⁹²Rh in the p1/2–g9/2 shell model with a Gaussian force, spin 0

⁹²Rh is modelled as seven protons and nine neutrons outside an inert ⁷⁶Sr core, in the finite basis of the orbits 1p1/2 and 0g9/2 at ε = 0 and 0.9 MeV. They interact only through the force v exp(−r₁₂²/(0.8 b)²), for oscillator orbitals of length b, with v = −40, −40, 0 and 0 MeV in triplet-even, singlet-even, triplet-odd and singlet-odd states. Bound E, the lowest of the 128 levels with spin I = 0 and either parity.

Bounds are rounded outwards (lower ones down, upper ones up). Gaps come from the printed numbers.

Diagonal elements of the interaction V, in MeV:
p1/2–p1/2, J = 0, 1: −0.78, −1.11
p1/2–g9/2, J = 4, 5: −0.86, −0.57 (T = 0) and −0.02, −0.44 (T = 1)
g9/2–g9/2, J = 0…9: −1.63, −0.94, −0.63, −0.58, −0.32, −0.46, −0.20, −0.55, −0.15, −1.35
Between J = 0 pairs in p1/2, g9/2, V ≈ [−0.78, −0.52; −0.52, −1.63].

Average over all determinants of protons (p1/2)² (g9/2)⁵, neutrons (p1/2)² (g9/2)⁷. Pair counts times means of the unrounded V, isospin 0 then 1, are 3·(−1.1111) + 3·(−0.7837) for p1/2–p1/2, 12·(−0.7014) + 36·(−0.2520) for p1/2–g9/2 and 19.25·(−0.8333) + 46.75·(−0.2851) for g9/2–g9/2. With Σε = 10.8, this centroid, taken without regard to spin, is −41.74.

H is the sum over 120 pairs of V + (ε₁ + ε₂)/15, whose lowest eigenvalues, with their (J, T), are at least −1.785 (0⁺, 1), −1.290 (1⁺, 0), −1.232 (9⁺, 0), −0.805 (4⁻, 0) and −0.646 (1⁺, 0). So E ≥ 120·(−1.785) ≥ −214.20. By Yang's bound one pair state holds at most 16·10/(2·24) = 10/3 pairs, so filling the multiplets gives E ≥ 10·(−1.785) + 10·(−1.290) + (190/3)·(−1.232) + 30·(−0.805) + (20/3)·(−0.646) ≥ −137.24.

Minimizing ⟨H⟩ over two-body density matrices that obey necessary conditions gives a lower bound. Coupled to good angular momentum, the matrix has 18 entries, with ⟨I²⟩ = 0 and ⟨T²⟩ ≥ 2. D, Q and G require ⟨O†O⟩ ≥ 0 for O = aa, a†a† and a†a, and T1 and T2 require ⟨O†O + OO†⟩ ≥ 0 for a†a†a† and a†a†a, in blocks labelled by the rank, parity and isospin of O. Where a row's optimum clearly violates a block not yet imposed, one is named. The last row gives up isospin averaging, to fix exactly Z = 7 valence protons.
conditions | blocks, largest size | E ≥ | gap | violated eigenvalue | time
D | 14, 2 | −175.73 | 3653% | G(1⁺, 0): −25 | 20 ms
DQ | 28, 2 | −71.42 | 731% | G(1⁺, 0): −3.0 | 30 ms
DG | 38, 2 | −50.24 | 138% | Q(1⁺, 0): −0.16 | 30 ms
DQG | 52, 2 | −49.55 | 119% | T2(5/2⁺, 1/2): −0.25 | 50 ms
+T1 | 93, 5 | −49.51 | 118% | T2(5/2⁺, 1/2): −0.21 | 0.1 s
+T2 | 140, 16 | −47.57 | 63% | – | 0.2 s
+sharp Z | 156, 32 | −47.49 | 61% | – | 0.3 s
From above, diagonalization in the better parity sector (5,372 states, 4 s) gives −45.31. So −47.49 ≤ E ≤ −45.31 MeV, with the lower bound from the +sharp Z row, whose own certificate isn't printed. Gaps to that upper bound are shares of 3.57 MeV, the trial state's gain below the centroid.

In the trial state, the DQG certificate's squares make up its gap of 4.24 MeV (T² 43%, G 40%, Q 17%). Of its 24 G blocks, these matter most. Listed, from unrounded values, are the lowest eigenvalue at the DQ optimum, the MeV lost if the block is dropped, its squares' value in the trial state, and the main transitions in its leading square (where that is well determined).
block | eigenvalue | loss | value | transitions
(1⁺, 1) | −0.78 | 1.6 | 1.26 | 80% g9/2→g9/2, 20% p1/2→p1/2
(3⁺, 0) | −0.57 | 0.87 | 0.06 | 100% g9/2→g9/2
(5⁻, 0) | −1.54 | 0.59 | 0.03 | 92% g9/2→p1/2, 8% p1/2→g9/2
(1⁺, 0) | −3.00 | 0.44 | 0.003 | –
(7⁺, 0) | −0.78 | 0.34 | 0.13 | 100% g9/2→g9/2
(5⁺, 0) | −0.77 | 0.20 | 0.05 | 100% g9/2→g9/2
(2⁺, 1) | 0.16 | 0.023 | 0.16 | 100% g9/2→g9/2

The orbits' occupations (uncertified), and the number of pairs in the fullest J = 0 isotriplet:
optimum | p1/2 | g9/2 | pairs
DQ | 2.00 | 14.00 | 18.50
DQG | 3.79 | 12.21 | 3.84
+T1 | 3.70 | 12.30 | 3.99
+T2 | 3.84 | 12.16 | 3.57
diagonalization | 3.82 | 12.18 | 3.58

The lowest level of each of these spins, with the same H, has these two lower bounds and upper bound:
I | DQG | +T2, proton number fixed exactly | E ≤
0 | −49.55 | −47.49 | −45.31
1 | −49.55 | −47.47 | −45.44
2 | −49.54 | −47.45 | −45.71
3 | −49.54 | −47.41 | −45.31
4 | −49.53 | −47.35 | −45.68
5 | −49.50 | −47.27 | −45.37
6 | −49.47 | −47.18 | −45.82
These figures can't order I = 0, 1, 2, 3, 4 or 5 against I = 6.